Grand potential of free fermions on the NiAs net at T = 1/2

The infinite NiAs net has sites A, B, C and D in each cell (r₁,r₂,r₃). The bonds are A–B, A–B(1,0,0), A–B(0,1,0), A–D(0,0,−1), A–D(1,0,−1), A–D(0,1,−1), B–C, B–C(1,0,0), B–C(0,1,0), C–D, C–D(−1,0,0), C–D(0,−1,0) and their translates, where a bare letter means cell 0. Spinless fermions hop with the one-particle matrix h, whose elements are −1 on every bond, with site energies 2 measured from the chemical potential. With Boltzmann's constant 1, bound W = 1 − T ln 2 − Ω, where Ω is the grand potential per site.

Bounds are rounded outwards (lower ones down, upper ones up), and the gaps between them come from the printed numbers.

Over h's eigenvalues ε, Ω = ⟨ε⟩/2 − T⟨ln 2cosh(ε/2T)⟩. So W is the mean of g(x) = (1/2) ln cosh(√x) over the spectrum of x = h². As a sum of T ln(1 + x/ν²) over Matsubara frequencies ν, g has derivatives of alternating sign. The largest absolute row sum of h is 8, so x ≤ 64.

Summing the squares in a row of hᵏ gives the diagonal of h²ᵏ.
At A and C, h²: 2² + 6×1² = 10; h⁴: 10² + 6×4² + 12×2² + 6×1² = 250; h⁶: 44² + 6×27² + 12×12² + 12×6² + 6×5² + 12×3² + 6×2² + 12×1² = 8764; h⁸: 250² + 6×152² + 12×96² + 6×52² + 6×48² + 6×40² + 12×24² + 6×16² + 2×15² + 18×12² + 24×8² + 6×6² + 12×4² + 12×2² + 12×1² = 364858.
At B and D, h²: 2² + 6×1² = 10; h⁴: 10² + 6×4² + 2×3² + 6×2² + 12×1² = 250; h⁶: 44² + 6×27² + 2×18² + 6×12² + 18×6² + 6×5² + 12×3² + 6×2² + 12×1² = 8764; h⁸: 250² + 6×152² + 2×132² + 6×96² + 12×56² + 6×48² + 6×40² + 12×24² + 6×16² + 2×15² + 6×12² + 36×8² + 6×6² + 12×4² + 12×2² + 12×1² = 364858.

For k = 0, 1, …, the moments mₖ = ⟨xᵏ⟩ begin 1, 10, 250, 8764, 364858, 16753300, 818119900, 41665789000. The means of (64 − x)xᵏ begin 54, 390, 7236, 196038, 6597612, 254091300.

A Gauss, Radau or Lobatto rule replaces the spectrum by a few weighted nodes with the same moments up to order K, fixing none, one or both ends of x's range as nodes. The others are the roots of a polynomial that is orthogonal under the weight which vanishes at those ends. The rule integrates a Hermite interpolant of g, whose remainder has one sign, so rules with a node at 0 give lower bounds and the others upper bounds.
K = 1: Lobatto gives (27/32) g(0) + (5/32) g(64), so W ≥ 0.570.
   Gauss gives g(10), so W ≤ 1.236.
K = 2: Radau gives (3/5) g(0) + (2/5) g(25), so W ≥ 0.861.
   Radau gives (486/511) g(65/9) + (25/511) g(64) ≈ 0.951 + 0.179, so W ≤ 1.130.
K = 3: Lobatto gives 0.5153 g(0) + 0.46252 g(1206/65) + 0.02216 g(64) ≈ 0 + 0.8359 + 0.0810, so W ≥ 0.916.
   Gauss, from the roots of 25x² − 1044x + 4190, gives 0.8321 g(4.498) + 0.16793 g(37.262) ≈ 0.5999 + 0.4543, so W ≤ 1.055.
K = 4: Radau, from the roots of 2095x² − 121465x + 1200567, gives 0.4245 g(0) + 0.4921 g(12.64) + 0.08337 g(45.34) ≈ 0 + 0.704 + 0.252, so W ≥ 0.956.
   Radau, from the roots of 6629x² − 215667x + 669309, gives 0.7615 g(3.475) + 0.2264 g(29.06) + 0.01212 g(64) ≈ 0.455 + 0.532 + 0.044, so W ≤ 1.031.
K = 5: Lobatto, from the roots of 223103x² − 10690164x + 86198361, gives 0.3806 g(0) + 0.4932 g(10.26) + 0.1190 g(37.66) + 0.007159 g(64) ≈ 0 + 0.619 + 0.324 + 0.026, so W ≥ 0.969.
   Gauss, from the roots of 169889x³ − 12440318x² + 205532421x − 434151906, gives 0.6665 g(2.469) + 0.2838 g(20.66) + 0.04972 g(50.09) ≈ 0.307 + 0.547 + 0.159, so W ≤ 1.013.

Gaps are relative to the last row's midpoint, W ≈ 0.991, and some odd K are skipped.
K | W ≥ | W ≤ | gap/W
6 | 0.979 | 1.005 | 2.6%
7 | 0.983 | 0.999 | 1.6%
8 | 0.9869 | 0.9961 | 0.93%
10 | 0.9897 | 0.9932 | 0.35%
12 | 0.9907 | 0.9921 | 0.14%
14 | 0.99112 | 0.99168 | 0.057%
These rules and 14 exact moments took 0.6 s. The high-temperature series begins 5/2 − 125/12 + 4382/45 − 3101293/2520 ≈ −1141, with growing terms. Over a range of T, K = 8 gives:
T | W ≥ | W ≤
2 | 0.517346 | 0.517348
1 | 0.77719 | 0.77761
1/2 | 0.9869 | 0.9961
1/4 | 1.110 | 1.146
1/8 | 1.172 | 1.231

Now reverse the hopping's sign on the B–C(0,1,0) bonds.
At A, h²: 2² + 6×1² = 10; h⁴: 10² + 6×4² + 10×2² + 6×1² = 242; h⁶: 44² + 3×27² + 2×25² + 23² + 10×12² + 9×6² + 2×4² + 11×3² + 5×2² + 19×1² = 7836.
At B, h²: 2² + 6×1² = 10; h⁴: 10² + 6×4² + 3² + 2×2² + 13×1² = 226; h⁶: 44² + 2×25² + 3×23² + 19² + 18² + 2×12² + 13×6² + 3×5² + 2×4² + 5×3² + 10×2² + 22×1² = 6428.
At C, h²: 2² + 6×1² = 10; h⁴: 10² + 6×4² + 6×2² + 6×1² = 226; h⁶: 44² + 2×25² + 3×23² + 19² + 6×12² + 6×6² + 3×5² + 2×4² + 6×3² + 8×2² + 21×1² = 6428.
At D, h²: 2² + 6×1² = 10; h⁴: 10² + 6×4² + 3² + 6×2² + 13×1² = 242; h⁶: 44² + 3×27² + 2×25² + 23² + 18² + 6×12² + 16×6² + 2×4² + 12×3² + 3×2² + 18×1² = 7836.
The moments become 1, 10, 234, 7132, 248698, 9402580, …, first differing at m₂. With the same K for both models, it takes K = 12 to prove that this lowers Ω, by W ≥ 0.9926 against the old bound, W ≤ 0.9921.